Charge transfer with three strictly correlated electrons on 7 sites of a triangular lattice

A finite lattice model has three electrons, at most one per site. Along two unit vectors at 60°, the sites are A (1,0), B (0,1), C (0,2), D (6,0), E (5,1), F (6,1), G (5,2):

   A         D
  B         E F
   C         G

The Coulomb pair energy 60/r is rounded to w = 60, 35, 13, 12, 11, 11, 10 at squared distances r² = 1, 3, 21, 25, 28, 31, 36. For 0 ≤ x ≤ 0.7 the mean occupations are ρ = A 0.7 − x, B x, C 0.1 + x, D 0.2 + x, E 0.8 − x, F 0.4, G 0.8 − x. A plan is a mixture of configurations (lists of occupied sites) with these means, and V(x) is the least mean repulsion of any plan.

The pair energies are
   B  C  D  E  F  G
A 60 35 12 13 11 11
B    60 11 12 10 11
C       11 13 11 12
D          60 60 35
E             60 60
F                60

Lower bounds. For a potential u on the sites, let c be the least of repulsion minus summed u over the 35 configurations. Averaging over a plan gives V(x) ≥ c + Σ u_i ρ_i(x), a line of slope u_B + u_C + u_D − u_A − u_E − u_G. Each u below is optimal at the stated x, and a configuration that attains c is in brackets.
1. At x = 0, u = (2, 0, 2, 73, 99, 97, 97) has c = 58 − 172 = −114 (ADG) and Σuρ = 211.8 − 123x, so V ≥ 97.8 − 123x.
2. At x = 0.7, u = (0, 24, 25, 25, 26, 24, 0) has c = 58 − 50 = 8 (ACD) and Σuρ = 37.9 + 48x, so V ≥ 45.9 + 48x.
3. Lines 1 and 2 cross at x ≈ 0.30, where u = (2, 0, 2, 25, 29, 25, 3) has c = 61 − 33 = 28 (ACE) and Σuρ = 42.2 − 7x, so V ≥ 70.2 − 7x.
4. Lines 1 and 3 cross at x ≈ 0.24, where u = (2, 0, 2, 25, 51, 25, 25) has c = 61 − 55 = 6 (ACE) and Σuρ = 77.4 − 51x, so V ≥ 83.4 − 51x.
5. Lines 2 and 3 cross at x ≈ 0.44, where u = (1, 0, 1, 26, 27, 25, 1) has c = 58 − 28 = 30 (ACD) and Σuρ = 38.4 − 2x, so V ≥ 68.4 − 2x.
6. Lines 3 and 5 cross at x = 0.36, where u = (1, 0, 1, 24, 27, 23, 1) has c = 58 − 26 = 32 (ACD) and Σuρ = 37.2 − 4x, so V ≥ 69.2 − 4x.

Upper bounds. At both ends, and wherever the highest line changes, a plan attains it:
x = 0: 0.4 AEG + 0.2 AFG + 0.2 DEG + 0.1 AEF + 0.1 CEF costs 0.4·84 + 0.2·82 + 0.2·155 + 0.1·84 + 0.1·84 = 97.8.
Lines 1 and 4, x = 14.4/72 = 0.2: 0.3 CDG + 0.2 AEF + 0.2 AEG + 0.2 BEF + 0.1 ADG costs 0.3·58 + 0.2·84 + 0.2·84 + 0.2·82 + 0.1·58 = 73.2.
Lines 4 and 3, x = 13.2/44 = 0.3: 0.3 BEF + 0.3 CDG + 0.2 ADG + 0.1 ACE + 0.1 AEF costs 0.3·82 + 0.3·58 + 0.2·58 + 0.1·61 + 0.1·84 = 68.1.
Lines 3 and 6, x = 1/3: 1/3 BEF + 7/30 ADG + 7/30 CDG + 1/15 ACE + 1/15 ACF + 1/15 CDE costs (1/3)·82 + (7/30)·58 + (7/30)·58 + (1/15)·61 + (1/15)·57 + (1/15)·84 = 1018/15.
Lines 6 and 5, x = 0.8/2 = 0.4: 0.4 BEF + 0.3 CDG + 0.2 ACD + 0.1 ADG costs 0.4·82 + 0.3·58 + 0.2·58 + 0.1·58 = 67.6.
Lines 5 and 2, x = 22.5/50 = 0.45: 0.35 BEF + 0.3 CDG + 0.25 ACD + 0.05 BDF + 0.05 BDG costs 0.35·82 + 0.3·58 + 0.25·58 + 0.05·81 + 0.05·57 = 67.5.
x = 0.7: 0.4 BCD + 0.2 CDF + 0.1 BCF + 0.1 BDE + 0.1 BDF + 0.1 CDG costs 0.4·82 + 0.2·82 + 0.1·81 + 0.1·83 + 0.1·81 + 0.1·58 = 79.5.
Mixing neighbouring plans attains it in between, so V is exact throughout. Its greatest sag below its end-to-end chord is 21.86, and relative to that the largest gap was 35% with 2 lines, 12% with 3, 1.9% with 4 and 0.37% with 5.

At a kink two potentials are optimal, so their difference stops a combination of counts n from fluctuating:
x | slope | in every optimal plan
0.2 | −123 → −51 | 3n(FG) + 2n(DE) = 5
0.3 | −51 → −7 | n(EG) = 1
1/3 | −7 → −4 | 2n(B) + n(ACD) = 2
0.4 | −4 → −2 | n(DF) = 1
0.45 | −2 → 48 | n(BC) = 1
For any bias b between −123 and −51, V(x) − bx is least at x = 0.2.